Two-electron density-matrix bounds for nitryl fluoride (NO₂F), (10e, 9o)

The model geometry is planar C2v, with these bond lengths in Å: N–F 1.43; each N–O 1.17. Angle: O1–N–O2 135°. H is the Coulomb Hamiltonian of 10 electrons in the 9 natural orbitals of a ¹A₁ CASSCF/cc-pVDZ solution, with 11 inner orbitals (6 a₁, 1 b₁, 4 b₂) kept full. This finite model is defined by its integrals in double precision, and its lower bounds say nothing about the continuum.

Orbitals (C2v labels; main atomic weights):
1 (a₁): σ(N–O); O 2p 53%, N 2s 41%
2 (b₁): π(N–O); N 2p 55%, O 2p 44%
3 (b₂): σ(N–O); O 2p 59%, N 2p 39%
4 (a₁): σ(N–F); F 2p 63%, N 2p 28%
5 (a₂): nonbonding π; O 2p 99%
6 (b₁): π*(N–O); O 2p 54%, N 2p 44%
7 (a₁): σ*(N–F); F 2p 31%, N 2s 25%, N 2p 23%
8 (a₁): σ*(N–O); O 2p 35%, N 2p 26%, N 2s 21%
9 (b₂): σ*(N–O); N 2p 42%, O 2p 34%

The determinant Φ with occupations |222220000⟩ lies at −303.4283 hartree. E is H's lowest singlet eigenvalue, in millihartree (mEh) from there, and −E will be called the correlation energy. How closely does each positivity condition bound E, and what does it forbid?

Energy bounds are rounded outwards (lower ones down, upper ones up). The gaps and percentages that follow come from the printed numbers, and are rounded down where marked ≥.

⟨H⟩ is linear in the one- and two-electron density matrices (the moments), so its minimum under conditions that every state obeys is a lower bound, here certified in interval arithmetic. The minimizing moments are called the optimum. With annihilators a, occupations n = a†a and their total N, ⟨B†B⟩ ≥ 0 for any linear combination B of monomials aa (D), a†a† (Q) or a†a (G). For aaa (T1) or a†aa (T2), the three-electron terms cancel in ⟨B†B + BB†⟩ ≥ 0. The moments are spin-invariant, and obey the sum rules ⟨X(N − 10)⟩ = ⟨XS_z⟩ = 0 for X = 1 or a†a. So the 10 electrons form 15 singlet and 30 triplet pairs, and the 8 holes 10 and 18. The 498 distinct moments fill blocks of these sizes.
operators | A₁ | A₂ | B₁ | B₂
D, Q, spin 0 | 17 | 8 | 10 | 10
D, Q, spin 1 | 8 | 8 | 10 | 10
G, spin 0 | 25 | 16 | 20 | 20
G, spin 1 | 25 | 16 | 20 | 20
T1, spin 1/2 | 64 | 56 | 60 | 60
T1, spin 3/2 | 16 | 24 | 22 | 22
T2, spin 1/2 | 196 | 169 | 182 | 182
T2, spin 3/2 | 80 | 80 | 82 | 82

H couples Φ by V = 172 mEh to a function with occupations |222202000⟩ that lies Δ = 774 above it, so those two alone reach about Δ/2 − √(V² + Δ²/4) = −37. Full CI (1,380 ¹A₁ functions) gives a state Ψ with the leading weights |222220000⟩ 0.906, |222202000⟩ 0.027, |222020200⟩ 0.019, |221211010⟩ 0.0061, |211221001⟩ 0.0057, |202222000⟩ 0.0051 and occupations 1.982, 1.973, 1.971, 1.948, 1.930, 0.096, 0.054, 0.025, 0.020. Ψ proves E ≤ −180.679 and is numerically exact, so a lower bound's gap to that is its own slack. Among cheaper upper bounds, CISD (68 functions) gives −166.8, CISDT (280 functions) gives −171.1 and CISDTQ (723 functions) gives −180.23.

In the ladder, Pauli caps each spin orbital at one electron. An eigenvalue is the least value of a condition's mean square over B with coefficients of norm 1, and the last column has those below −10⁻⁵ of the next two conditions, at each optimum.
conditions | E ≥ | gap | gap over −E | seconds | eigenvalues
D | −8771 | 8590.321 | 4754% | 0.08 | Q −3.9, G −20
D+Pauli | −5681 | 5500.321 | 3044% | 0.08 | Q −1.0, G −6.5
DQ | −844 | 663.321 | 367% | 0.1 | G −1.3, T1 −0.22
DG | −222.9 | 42.221 | 23% | 0.2 | Q −0.062, T1 −0.057
DQG | −205.8 | 25.121 | 14% | 0.2 | T1 −0.0084, T2 −0.013
DQG+T1 | −189.81 | 9.131 | 5.1% | 0.4 | T2 −0.0038
DQG+T2 | −181.675 | 0.996 | 0.55% | 3.2 | –
DQG+T1+T2 | −181.675 | 0.996 | 0.55% | 3.7 | –

D alone lets orbital 3 [σ(N–O)] hold 4.84 electrons, and Pauli closes 36% of the D gap.

The D+Pauli optimum violates Q, for example on orbital 5 [nonbonding π]. For B = a†₅↑a†₅↓, B†B = (1−n₅↑)(1−n₅↓) = 1 − n₅↑ − n₅↓ + n₅↑n₅↓ has the mean 0.029 in Ψ, but −0.994 in that optimum. In all, Q closes 88% of the D+Pauli gap. Imposing this inequality alone gives E ≥ −5649, or 0.7% of the gain from Q.

The DQ optimum violates G, for example on orbitals 7 [σ*(N–F)] and 8 [σ*(N–O)]. For B = a†₇↑a₈↓, B†B = (1−n₇↑)n₈↓ = n₈↓ − n₇↑n₈↓ has the mean 0.011 in Ψ, but −0.049 in that optimum. In all, G closes 96% of the DQ gap. Imposing this inequality alone gives E ≥ −842, or 0.3% of the gain from G. All of G on these 2 orbitals gives E ≥ −842, or 0.3% of that gain.

The DG optimum violates Q, for example on orbitals 2 [π(N–O)], 5 [nonbonding π] and 6 [π*(N–O)]. Take B₁ = a†₆↑a†₆↓, B₂ = a†₅↑a†₅↓ and B₃ = a†₂↑a†₂↓.
rounded mean of | Ψ | DG
B₁†B₁ = (1−n₆↑)(1−n₆↓) = 1 − n₆↑ − n₆↓ + n₆↑n₆↓ | 0.940 | 0.923
B₂†B₂ = (1−n₅↑)(1−n₅↓) = 1 − n₅↑ − n₅↓ + n₅↑n₅↓ | 0.029 | 0.030
B₃†B₃ = (1−n₂↑)(1−n₂↓) = 1 − n₂↑ − n₂↓ + n₂↑n₂↓ | 0.006 | 0.012
B₁†B₂ = a₆↓a₆↑a†₅↑a†₅↓ = a†₅↑a†₅↓a₆↓a₆↑ | −0.162 | −0.191
B₁†B₃ = a₆↓a₆↑a†₂↑a†₂↓ = a†₂↑a†₂↓a₆↓a₆↑ | −0.071 | −0.109
B₂†B₃ = a₅↓a₅↑a†₂↑a†₂↓ = a†₂↑a†₂↓a₅↓a₅↑ | 0.012 | −0.021
For B = B₁ + 2B₂ + 2B₃, the last column gives ⟨B†B⟩ = 0.923 + 4×0.030 + 4×0.012 − 4×0.191 − 4×0.109 − 8×0.021 = −0.277, against 0.244 in Ψ. In all, Q closes 41% of the DG gap. Imposing this 3×3 block alone gives E ≥ −220.5, or 14% of the gain from Q. All of Q on these 3 orbitals gives E ≥ −218.9, or 23% of that gain.

The DQG optimum violates T1, for example on orbitals 1 [σ(N–O)], 4 [σ(N–F)], 7 [σ*(N–F)] and 8 [σ*(N–O)]. Take B₁ = a₈↑a₄↑a₁↓ and B₂ = a₇↑a₄↑a₁↓ (braces are anticommutators).
rounded mean of | Ψ | DQG
{B₁†, B₁} = n₁↓n₄↑n₈↑ + (1−n₁↓)(1−n₄↑)(1−n₈↑) = 1 − n₁↓ − n₄↑ − n₈↑ + n₁↓n₄↑ + n₁↓n₈↑ + n₄↑n₈↑ | 0.0080 | 0.0058
{B₂†, B₂} = n₁↓n₄↑n₇↑ + (1−n₁↓)(1−n₄↑)(1−n₇↑) | 0.0041 | 0.0047
{B₁†, B₂} = [n₁↓n₄↑ − (1−n₁↓)(1−n₄↑)]a†₈↑a₇↑ = −(1 − n₁↓ − n₄↑)a†₈↑a₇↑ | 0.0051 | 0.0079
In the last column the cross term's size exceeds the Cauchy–Schwarz limit √(0.0058×0.0047) = 0.0052. For B = B₁ − B₂, ⟨B†B + BB†⟩ = 0.0058 + 0.0047 − 2×0.0079 = −0.0053, against 0.0019 in Ψ. In all, T1 closes 64% of the DQG gap. Imposing this 2×2 block alone gives E ≥ −205.6, or 1.3% of the gain from T1. All of T1 on these 4 orbitals gives E ≥ −204.7, or 6.9% of that gain.

The DQG optimum violates T2, for example on orbitals 1 [σ(N–O)], 2 [π(N–O)], 7 [σ*(N–F)] and 8 [σ*(N–O)]. Take B₁ = a†₂↓a₇↓a₁↑ and B₂ = a†₂↓a₈↓a₁↑.
rounded mean of | Ψ | DQG
{B₁†, B₁} = n₁↑(1−n₂↓)n₇↓ + (1−n₁↑)n₂↓(1−n₇↓) = n₂↓ − n₁↑n₂↓ + n₁↑n₇↓ − n₂↓n₇↓ | 0.0067 | 0.0059
{B₂†, B₂} = n₁↑(1−n₂↓)n₈↓ + (1−n₁↑)n₂↓(1−n₈↓) | 0.0056 | 0.0002
{B₁†, B₂} = [n₁↑(1−n₂↓) − (1−n₁↑)n₂↓]a†₇↓a₈↓ = (n₁↑ − n₂↓)a†₇↓a₈↓ | −0.0002 | 0.0038
In the last column the cross term's size exceeds the Cauchy–Schwarz limit √(0.0059×0.0002) = 0.0011. For B = B₁ − 2B₂, ⟨B†B + BB†⟩ = 0.0059 + 4×0.0002 − 4×0.0038 = −0.0085, against 0.0299 in Ψ. In all, T2 closes 96% of the DQG gap. Imposing this 2×2 block alone gains next to nothing. All of T2 on these 4 orbitals gives E ≥ −205.4, or 1.7% of the gain from T2.

The DQG+T1 optimum violates T2, for example on orbitals 2 [π(N–O)], 4 [σ(N–F)], 5 [nonbonding π] and 6 [π*(N–O)]. Take B₁ = a†₅↓a₅↑a₂↑, B₂ = a†₄↓a₆↑a₄↑ and B₃ = a†₅↓a₆↑a₅↑, with {B₁†, B₂} = 0.
rounded mean of | Ψ | DQG+T1
{B₁†, B₁} = n₂↑n₅↑(1−n₅↓) + (1−n₂↑)(1−n₅↑)n₅↓ = n₅↓ + n₂↑n₅↑ − n₂↑n₅↓ − n₅↑n₅↓ | 0.00570 | 0.00577
{B₂†, B₂} = n₄↑(1−n₄↓)n₆↑ + (1−n₄↑)n₄↓(1−n₆↑) | 0.00289 | 0.00382
{B₃†, B₃} = n₅↑(1−n₅↓)n₆↑ + (1−n₅↑)n₅↓(1−n₆↑) | 0.00077 | 0.00082
{B₁†, B₃} = −[n₅↑(1−n₅↓) − (1−n₅↑)n₅↓]a†₂↑a₆↑ = −(n₅↑ − n₅↓)a†₂↑a₆↑ | 0.00151 | 0.00182
{B₂†, B₃} = [n₆↑ + (1−n₆↑)]a†₄↑a†₅↓a₅↑a₄↓ = a†₄↑a†₅↓a₅↑a₄↓ | −0.00006 | −0.00125
For B = B₁ − B₂ − 3B₃, the last column gives ⟨B†B + BB†⟩ = 0.00577 + 0.00382 + 9×0.00082 − 6×0.00182 − 6×0.00125 = −0.00145, against 0.00610 in Ψ. In all, T2 closes 89% of the DQG+T1 gap. Imposing this 3×3 block alone gains next to nothing. All of T2 on these 4 orbitals gains next to nothing.

The optima's moments, here and above, are uncertified. In this selection, n with no arrow counts both spins, and S is an orbital's spin.
rounded mean of | Ψ | DQG+T1+T2 | DQG+T1 | DQG | DQ
n₁ | 1.982 | 1.981 | 1.980 | 1.975 | 1.844
n₂ | 1.973 | 1.973 | 1.969 | 1.962 | 1.808
n₃ | 1.971 | 1.971 | 1.969 | 1.969 | 1.801
n₄ | 1.948 | 1.948 | 1.945 | 1.944 | 1.809
n₅ | 1.930 | 1.929 | 1.921 | 1.917 | 1.767
n₆ | 0.096 | 0.097 | 0.105 | 0.112 | 0.275
n₇ | 0.054 | 0.055 | 0.060 | 0.063 | 0.313
n₈ | 0.025 | 0.026 | 0.029 | 0.032 | 0.196
n₉ | 0.020 | 0.021 | 0.022 | 0.026 | 0.186
a†₆↑a†₆↓a₅↓a₅↑ | −0.162 | −0.162 | −0.170 | −0.174 | −0.283
a†₇↑a†₇↓a₄↓a₄↑ | −0.141 | −0.141 | −0.145 | −0.151 | −0.187
a†₆↑a†₆↓a₂↓a₂↑ | −0.071 | −0.072 | −0.076 | −0.086 | −0.258
S₅·S₆ | −0.008 | −0.008 | −0.007 | −0.008 | 0.006
S₂·S₆ | −0.008 | −0.008 | −0.007 | −0.005 | −0.001

So −181.675 ≤ E ≤ −180.679. CISD provably holds at least 166.8/205.8 ≥ 81.0% of the correlation energy by DQG, and 166.8/181.675 ≥ 91.8% by DQG+T1+T2.